Ising model on the sodalite net, with J₁, J₂, J₃, J₄, J₅ and J₇

The infinite sodalite net has sites (2,1,0), (1,2,0), (2,0,1), (0,2,1), (1,0,2), (0,1,2), repeated with periods (2,2,2), (2,−2,2) and (−2,2,2), with metric R² = x² + y² + z². Each site has a spin σ = ±1, and H = Σ J σᵢσⱼ, counting each pair once, with couplings labelled by symmetry class.

class | R² | example | pairs per site
1 | 2 | (2,1,0) to (1,2,0) | 2
2 | 4 | (2,−1,0) to (2,1,0) | 1
3 | 6 | (1,2,0) to (2,0,1) | 4
4 | 8 | (2,1,0) to (0,1,2) | 2
5 | 10 | (−2,1,0) to (1,2,0) | 4
7 | 14 | (1,2,0) to (−2,0,1) | 8

Bound the ground-state energy per site, E₀, for (J₁, J₂, J₃, J₄, J₅, J₇) = (−6, −2, −2, 1, 1, 2), (−6, −1, 1, −1, −1, 1), (−20, 9, 7, −1, −4, 1), (8, −5, 7, 5, −2, 3) and (−20, 9, 6, −1, 1, 1).

With spatial averages C = ⟨σᵢσⱼ⟩, the energy per site is E = 2J₁C₁ + J₂C₂ + 4J₃C₃ + 2J₄C₄ + 4J₅C₅ + 8J₇C₇. An inequality that holds in every state of a small cluster can be averaged over all the cluster's symmetry images. That makes it a linear constraint on these moments in any configuration, periodic or not. Below, a, b, c, … are the values on a cluster's sites, in order, and brackets give the classes of their pairs. Each step adds a constraint that the last optimum violates, and minimizes E again. The steps were picked from a wider search, with the final certificate known.

For (−6, −2, −2, 1, 1, 2), E = −12C₁ − 2C₂ − 8C₃ + 2C₄ + 4C₅ + 16C₇. Term by term, E ≥ −44 at the moments (C₁, C₂, C₃, C₄, C₅, C₇) = (1, 1, 1, −1, −1, −1).
On the equilateral triangle a (0,2,−1), b (−2,−1,0), c (1,0,2) [all pairs in class 7], ⟨(a+b+c)²⟩ = 3 + 6C₇ ≥ 1, as the sum is odd, so L₁ = 1 + 3C₇ ≥ 0. It was −2 at the last optimum; now linear programming gives E ≥ −100/3 at (1, 1, 1, −1, −1, −1/3).
On the triangle a (1,−2,0), b (2,1,0), c (2,0,1) [bc in class 1; ac in 3; ab in 5], (a+b−c)² ≥ 1 gives L₂ = 1 − C₁ − C₃ + C₅ ≥ 0. It was −2; now E ≥ −76/3 at (1, 1, 1, −1, 1, −1/3).
On (2,1,0), (2,0,1), (0,2,1) [ab in 1; ac in 3; bc in 4], (b+c−a)² ≥ 1 gives L₃ = 1 − C₁ − C₃ + C₄ ≥ 0. It was −2; now E ≥ −64/3 at (1, 1, 1, 1, 1, −1/3).
On (2,1,0), (0,−2,1), (2,0,1) [ac in 1; bc in 4; ab in 7], (a+b−c)² ≥ 1 gives L₄ = 1 − C₁ − C₄ + C₇ ≥ 0. It was −4/3; now E ≥ −56/3 at (1, 1, −1/3, −1/3, −1/3, −1/3).
On (2,1,0), (1,2,0), (2,0,1) [ab, ac in 1; bc in 3], (b+c−a)² ≥ 1 gives L₅ = 1 − 2C₁ + C₃ ≥ 0. It was −4/3; now E ≥ −18 at (2/3, 1, 1/3, 0, 0, −1/3).
On (−1,2,0), (1,2,0), (2,0,1) [ab in 2; bc in 3; ac in 7], (a−b+c)² ≥ 1 gives L₆ = 1 − C₂ − C₃ + C₇ ≥ 0. It was −2/3; now E ≥ −50/3 at (2/3, 1/3, 1/3, 0, 0, −1/3).
The certificate is E + 50/3 = (25/6)L₁ + 4L₂ + (7/2)L₃ + (3/2)L₄ + (3/2)L₅ + 2L₆, in which no term is negative. From above, a search of periodic cells suggests σ = −1 only where x − z ≡ 1, 2, 3 mod 8 (12-site cell). Per cell 4 of 24, 4 of 12, 16 of 48, 12 of 24, 24 of 48 and 64 of 96 pairs are antiparallel, which matches the optimum, so E₀ = −50/3.
Relative to the ordering energy (a uniformly random configuration’s energy minus this one’s), 50/3, the gap went 164%, 100%, 52%, 28%, 12%, 8.0%, 0, and dropping one constraint reopens it to 50% (L₁), 24% (L₂), 36% (L₃), 12% (L₄), 12% (L₅) or 8.0% (L₆). For general couplings the multipliers are (J₁ + J₂ + 4J₃ + 3J₄ + 6J₅ + 16J₇)/6 on L₁, 4J₅ on L₂, (J₂ + J₄ − J₁ − 4J₃ − 6J₅)/2 on L₃, (J₂ − J₁ − 4J₃ − 3J₄ − 6J₅)/2 on L₄, (4J₃ + J₄ + 2J₅ − J₁ − J₂)/2 on L₅ and −J₂ on L₆. Varying J₃ alone, the proof holds for −11/4 ≤ J₃ ≤ −5/4.

For (−6, −1, 1, −1, −1, 1), E = −12C₁ − C₂ + 4C₃ − 2C₄ − 4C₅ + 8C₇. With L₁ to L₆, E ≥ −41/3 at (2/3, 1/3, 1/3, 0, 1, −1/3).
On (2,1,0), (−1,2,0), (2,0,1) [ac in 1; ab in 5; bc in 7], (b+c−a)² ≥ 1 gives L₇ = 1 − C₁ − C₅ + C₇ ≥ 0. It was −1; now E ≥ −35/3 at (0, 1, −1, 2/3, 2/3, −1/3).
On (−1,2,0), (2,3,0), (2,0,1) [ab, bc in 5; ac in 7], (a−b+c)² ≥ 1 gives L₈ = 1 − 2C₅ + C₇ ≥ 0. It was −2/3; now E ≥ −11 at (1/3, 1, −1/3, 1/3, 1/3, −1/3).
On a (0,1,−2), b (2,1,0), c (3,2,0), d (2,0,1), e (0,2,1) [bc, bd in 1; be, cd in 3; ab, de in 4; ae, ce in 5; ac, ad in 7], ⟨(a−b+c+d−e)²⟩ = 5 − 4C₁ + 4C₃ − 4C₄ − 4C₅ + 4C₇ ≥ 1, so L₉ = 1 − C₁ + C₃ − C₄ − C₅ + C₇ ≥ 0. It was −2/3; now E ≥ −91/9 at (5/9, 5/9, 1/9, 1/9, 1/9, −1/3).
The certificate is E + 91/9 = (7/9)L₁ + (2/3)L₄ + (11/3)L₅ + L₆ + (8/3)L₇ + (4/3)L₉. Take σ = −1 only where z ≡ 0, 1, 5 mod 6 (18-site cell). Per cell 8 of 36, 4 of 18, 32 of 72, 16 of 36, 32 of 72 and 96 of 144 pairs are antiparallel, which matches the optimum, so E₀ = −91/9.
Relative to the ordering energy, 91/9, the gap went 35%, 15%, 8.8%, 0, and dropping one constraint reopens it to 15% (L₁), 2.2% (L₄), 62% (L₅), 4.4% (L₆), 8.8% (L₇) or 8.8% (L₉). The simpler choice of σ = −1 only where x − z ≡ 1, 2, 3 mod 8 (12-site cell) has moments (2/3, 1/3, 1/3, 0, 0, −1/3), so the certificate's nonzero term is L₉ = 1/3, and it lies (4/3)·(1/3) = 4/9 above the lower bound.

For (−20, 9, 7, −1, −4, 1), E = −40C₁ + 9C₂ + 28C₃ − 2C₄ − 16C₅ + 8C₇. With L₁ to L₉, E ≥ −45 at (0, −1, −1, 0, 1, 1).
On the sites of L₂, (a−b+c)² ≥ 1 gives L₁₀ = 1 − C₁ + C₃ − C₅ ≥ 0. It was −1; now E ≥ −39 at (1/3, −1, −1/3, −1/3, 1/3, −1/3).
On (2,−1,0), (2,1,0), (2,0,1) [ac, bc in 1; ab in 2], (a+b−c)² ≥ 1 gives L₁₁ = 1 − 2C₁ + C₂ ≥ 0. It was −2/3, but (0, −1, −1, −1/3, 0, −1/3) still reaches −39.
On (1,2,0), (2,0,1), (0,1,2) [all pairs in class 3], (a+b+c)² ≥ 1 gives L₁₂ = 1 + 3C₃ ≥ 0. It was −2; now E ≥ −33 at (1/3, −1/3, −1/3, −1/3, 1/3, −1/3).
On a (2,0,−1), b (2,1,0), c (−1,2,0), d (2,3,0), e (2,0,1) [ab, be in 1; ae, bd in 2; ad, bc, cd, de in 5; ac, ce in 7], ⟨(a−b+c−d+e)²⟩ = 5 − 4C₁ + 4C₂ − 8C₅ + 4C₇ ≥ 1, so L₁₃ = 1 − C₁ + C₂ − 2C₅ + C₇ ≥ 0. It was −2/3; now E ≥ −29 at (1/3, −1/3, −1/3, 1/3, 1/3, 1/3).
On a (2,0,−1), b (2,1,0), c (1,2,0), d (3,2,0), e (2,0,1) [ab, bc, bd, be in 1; ae, cd in 2; ac, ad, ce, de in 3], ⟨(a−b+c+d+e)²⟩ = 5 − 8C₁ + 4C₂ + 8C₃ ≥ 1, so L₁₄ = 1 − 2C₁ + C₂ + 2C₃ ≥ 0. It was −2/3; now E ≥ −27 at (1/3, 1/3, −1/3, −1/3, 1/3, −1/3).
The certificate is E + 27 = 10L₅ + 4L₈ + 2L₉ + 2L₁₀ + 2L₁₃ + 7L₁₄. Take σ = −1 only where x ≡ 0, 3 mod 4 (12-site cell). Per cell 8 of 24, 4 of 12, 32 of 48, 16 of 24, 16 of 48 and 64 of 96 pairs are antiparallel, which matches the optimum, so E₀ = −27.
Relative to the ordering energy, 27, the gap went 67%, 44%, 44%, 22%, 7.4%, 0, and dropping one constraint reopens it to 15% (L₅), 4.9% (L₉), 4.9% (L₁₀), 3.7% (L₁₃) or 7.4% (L₁₄). Dropping just L₈ costs nothing. For general couplings the multipliers are (4J₄ + 4J₅ + 16J₇ − 4J₁ − 2J₂ − 4J₃)/3 on L₅, (2J₁ − 2J₂ + 8J₃ + 10J₄ + 4J₅ + 40J₇)/3 on L₈, −2J₄ on L₉, −2J₄ − 4J₅ − 16J₇ on L₁₀, (2J₂ − 2J₁ − 8J₃ − 4J₄ − 4J₅ − 16J₇)/3 on L₁₃ and (2J₁ + J₂ + 8J₃ + 4J₄ + 4J₅ + 16J₇)/3 on L₁₄. Varying J₃ alone, the proof holds for 11/2 ≤ J₃ ≤ 31/4.

For (8, −5, 7, 5, −2, 3), E = 16C₁ − 5C₂ + 28C₃ + 10C₄ − 8C₅ + 24C₇. With L₁ to L₁₄, E ≥ −51 at (−1, 1, −1/3, −1, 1/3, −1/3).
On the sites of L₃, (a+b+c)² ≥ 1 gives L₁₅ = 1 + C₁ + C₃ + C₄ ≥ 0. It was −4/3; now E ≥ −113/3 at (−1, 1, −1/3, 1/3, 1/3, −1/3).
On (2,−1,0), (2,1,0), (1,2,0) [bc in 1; ab in 2; ac in 5], (b+c−a)² ≥ 1 gives L₁₆ = 1 + C₁ − C₂ − C₅ ≥ 0. It was −4/3; now E ≥ −31 at (−1, −1/3, −1/3, 1/3, 1/3, −1/3).
On the sites of L₅, (a+b+c)² ≥ 1 gives L₁₇ = 1 + 2C₁ + C₃ ≥ 0. It was −4/3; now E ≥ −91/3 at (−1/3, 1/3, −1/3, −1/3, 1/3, −1/3).
On a (2,1,0), b (1,2,0), c (2,0,1), d (0,2,1), e (1,0,2) [ab, ac, bd, ce in 1; ad, ae, bc, de in 3; be, cd in 4], ⟨(a+b+c+d+e)²⟩ = 5 + 8C₁ + 8C₃ + 4C₄ ≥ 1, so L₁₈ = 1 + 2C₁ + 2C₃ + C₄ ≥ 0. It was −2/3; now E ≥ −89/3 at (1/3, 1, −1/3, −1, 1/3, −1/3).
The certificate is E + 89/3 = (20/3)L₁ + 2L₅ + 4L₈ + 2L₁₂ + 10L₁₈ + 5(1 − C₂). Take σ = −1 only at (0,2,1), (1,0,2), (3,0,2), (0,1,2), (0,3,2), (0,2,3), with periods (4,0,0), (0,4,0), (0,0,4) (12-site cell). Per cell 8 of 24, 0 of 12, 32 of 48, 24 of 24, 16 of 48 and 64 of 96 pairs are antiparallel, which matches the optimum, so E₀ = −89/3.
Relative to the ordering energy, 89/3, the gap went 72%, 27%, 4.5%, 2.2%, 0, and dropping one constraint reopens it to 29% (L₁), 1.5% (L₁₂) or 2.2% (L₁₈). Dropping just L₅ or L₈ costs nothing. As C₄ = −1 + L₅ − L₁₂ + L₁₈, and C₄ ≥ −1 always, any configuration within ε of E₀ has −1 ≤ C₄ ≤ −1 + (1/2)ε.

For (−20, 9, 6, −1, 1, 1), E = −40C₁ + 9C₂ + 24C₃ − 2C₄ + 4C₅ + 8C₇. With L₁ to L₁₈, E ≥ −77/3 at (1/3, 1/3, −1/3, 1/3, −1, −1/3).
On the sites of L₈, (a+b+c)² ≥ 1 gives L₁₉ = 1 + 2C₅ + C₇ ≥ 0. It was −4/3; now E ≥ −73/3 at (1/2, 0, 0, 1/6, −1/3, −1/3).
On a (2,0,−1), b (2,1,0), c (−1,2,0), d (1,2,0), e (3,2,0), f (2,3,0), g (2,0,1), add these lines, whose means follow the arrows:
  −(df + ef) − 2(ab + bd + be + bg) → −10C₁
  ag + bf + de → 3C₂
  ad + ae + dg + eg → 4C₃
  cf − bc → 0, in class 5
  ac + cg → 2C₇
Over 2⁷ states the least sum is −5, so L₂₀ = 5 − 10C₁ + 3C₂ + 4C₃ + 2C₇ ≥ 0. It was −2/3; now E ≥ −71/3 at (5/12, 1/6, −1/6, 1/4, −1/3, −1/3).
On a (2,0,−1), b (2,−1,0), c (2,1,0), d (1,2,0), e (3,2,0), f (2,0,1), g (0,2,1), k (1,0,2), l (3,0,2), add:
  ab − (bf + fk) − 2(cd + cf + dg) − 3fl → −10C₁
  kl − af → 0, in class 2
  2(cg + cl + df) + ae + bk + bl + gk − ef → 9C₃
  el − 3fg → −2C₄
  ak + al + be + eg → 4C₅
  3gl + bg → 4C₇
  ag + ek − 2dl → 0, in a further class 6, with R² = 12
Over 2⁹ states the least sum is −7, so L₂₁ = 7 − 10C₁ + 9C₃ − 2C₄ + 4C₅ + 4C₇ ≥ 0. It was −11/6; now E ≥ −22 at (1/2, 0, 0, 1/2, −1/4, 0).
The certificate is E + 22 = 2L₅ + (1/2)L₁₁ + (5/2)L₁₄ + 2L₂₀ + L₂₁. Take σ = −1 only where x − y − z ≡ 1, 3 mod 8 (24-site cell). Per cell 12 of 48, 12 of 24, 48 of 96, 24 of 48, 72 of 96 and 96 of 192 pairs are antiparallel, and the moments are (1/2, 0, 0, 0, −1/2, 0), so E₀ = −22.
Relative to the ordering energy, 22, the gap went 17%, 11%, 7.6%, 0, and dropping one constraint reopens it to 9.1% (L₅), 0.30% (L₁₁), 7.6% (L₁₄), 6.1% (L₂₀) or 7.6% (L₂₁). The simpler choice of σ = −1 only where x ≡ 0, 3 mod 4 (12-site cell) has moments (1/3, 1/3, −1/3, −1/3, 1/3, −1/3), so the certificate's nonzero terms are L₁₁ = 2/3, L₂₀ = 2/3 and L₂₁ = 4/3, and it lies (1/2)·(2/3) + 2·(2/3) + 4/3 = 3 above the lower bound.

The searches whose results were kept took 1 s.